Lowest level of an octomino with free and hard walls

· A B ·
C D E F
G H · ·

In the union of these 8 unit squares, a particle has the energy ∫|∇ψ|² + ∮αψ², so that ∂ψ/∂n + αψ = 0 on the boundary. Here α = ∞ (hard, ψ = 0) along the left of A; and α = 0 (free, or Neumann) on every other wall. Bound the lowest eigenvalue λ, in the continuum. Where is the coarse lower bound's slack?

Bounds are rounded outwards (lower ones down, upper ones up). Gaps come from the printed bounds.

Along a straight run of squares, the energy per unit probability is at least the lowest level of an interval with the same length and end coefficients.

direction | runs | length | α at the ends | level ≥
along x | AB | 2 | 0, ∞ | 0.616
along x | CDEF | 4 | 0, 0 | 0
along x | GH | 2 | 0, 0 | 0
along y | ADH | 3 | 0, 0 | 0
along y | BE, CG | 2 | 0, 0 | 0
along y | F | 1 | 0, 0 | 0

No square's two runs are cheaper than C's, so slicing gives only λ ≥ 0.

From above, try a piecewise bilinear ψ with these corner values:

 ·  0  9 13  ·
 9  0 11 16 19
10 11 12 17 19
12 13 13  ·  ·

Summed over A to H, ∫|∇ψ|² = (610 + 160 + 412 + 532 + 156 + 40 + 30 + 16)/6 = 326 and ∫ψ² = (1204 + 5482 + 2206 + 2842 + 7134 + 11362 + 4776 + 5410)/36 = 3368/3. So λ ≤ 489/1684 ≤ 0.2904.

Hersch's method gives each shared edge its own number p, and adds p∫ψ² over that edge to the energy on one side and −p∫ψ² on the other, which changes nothing in total. Each square then separates into intervals with these Robin coefficients at their ends (α at walls), and λ is at least the lowest square's level. The table gives each interval's two coefficients and its ground state, with rounded constants and coordinates measured within the square, and adds up the exact levels, each rounded down.

square | x ends: ground state | y ends: ground state | level ≥
A | (∞, −0.42): sin(1.25x) | (−0.99, 0): cosh(1.19(1−y)) | 1.551 − 1.420 = 0.131
B | (0.42, 0): cos(0.606(1−x)) | (−0.22, 0): cosh(0.487(1−y)) | 0.367 − 0.238 = 0.129
C | (0, 0.27): cos(0.497x) | (−0.11, 0): cosh(0.338(1−y)) | 0.247 − 0.115 = 0.132
D | (−0.27, −0.08): cosh(0.609(1−x) − 0.13) | (−0.17, 0.99): cos(0.713y + 0.23) | −0.371 + 0.507 = 0.136
E | (0.08, −0.14): cosh(0.270x + 0.31) | (0, 0.22): cos(0.453y) | −0.073 + 0.204 = 0.131
F | (0.14, 0): cos(0.366(1−x)) | (0, 0): 1 | 0.133
G | (0, 0.03): cos(0.172x) | (0, 0.11): cos(0.326y) | 0.029 + 0.106 = 0.135
H | (−0.03, 0): cosh(0.174(1−x)) | (0, 0.17): cos(0.401y) | −0.031 + 0.160 = 0.129

Hence λ ≥ 0.129, set by B and H. Subdividing tightens this. Each row below uses the optimal p on its grid for the lower bound, and Rayleigh–Ritz with piecewise biquadratic functions for the upper one. Graded parts grow as 1:3:5:… from both ends.

parts per side | numbers p | functions | lower | upper | gap/upper | time
1 | 9 | 44 | 0.133 | 0.238 | 44% | 7 ms
2 equal | 50 | 152 | 0.156 | 0.225 | 31% | 20 ms
4 graded | 228 | 560 | 0.179 | 0.211 | 15% | 40 ms
8 graded | 968 | 2144 | 0.192 | 0.206 | 6.8% | 0.1 s
16 graded | 3984 | 8384 | 0.1979 | 0.2034 | 2.7% | 0.5 s

With undivided squares, the best p makes all 8 levels equal, and their Lagrange multipliers act as probabilities. On the best trial state the 8 inequalities have a total slack of 0.2034 − 0.133 ≈ 0.070. The shares, uncertified, are:

square | multiplier | trial probability | slack
F | 14.6% | 20.5% | 1.0%
G | 18.0% | 15.9% | 0.7%
H | 17.4% | 15.8% | 0.4%
E | 11.8% | 14.6% | 3.0%
C | 15.5% | 10.7% | 35.7%
B | 8.8% | 10.1% | 1.7%
D | 11.1% | 9.5% | 40.1%
A | 2.8% | 2.9% | 17.4%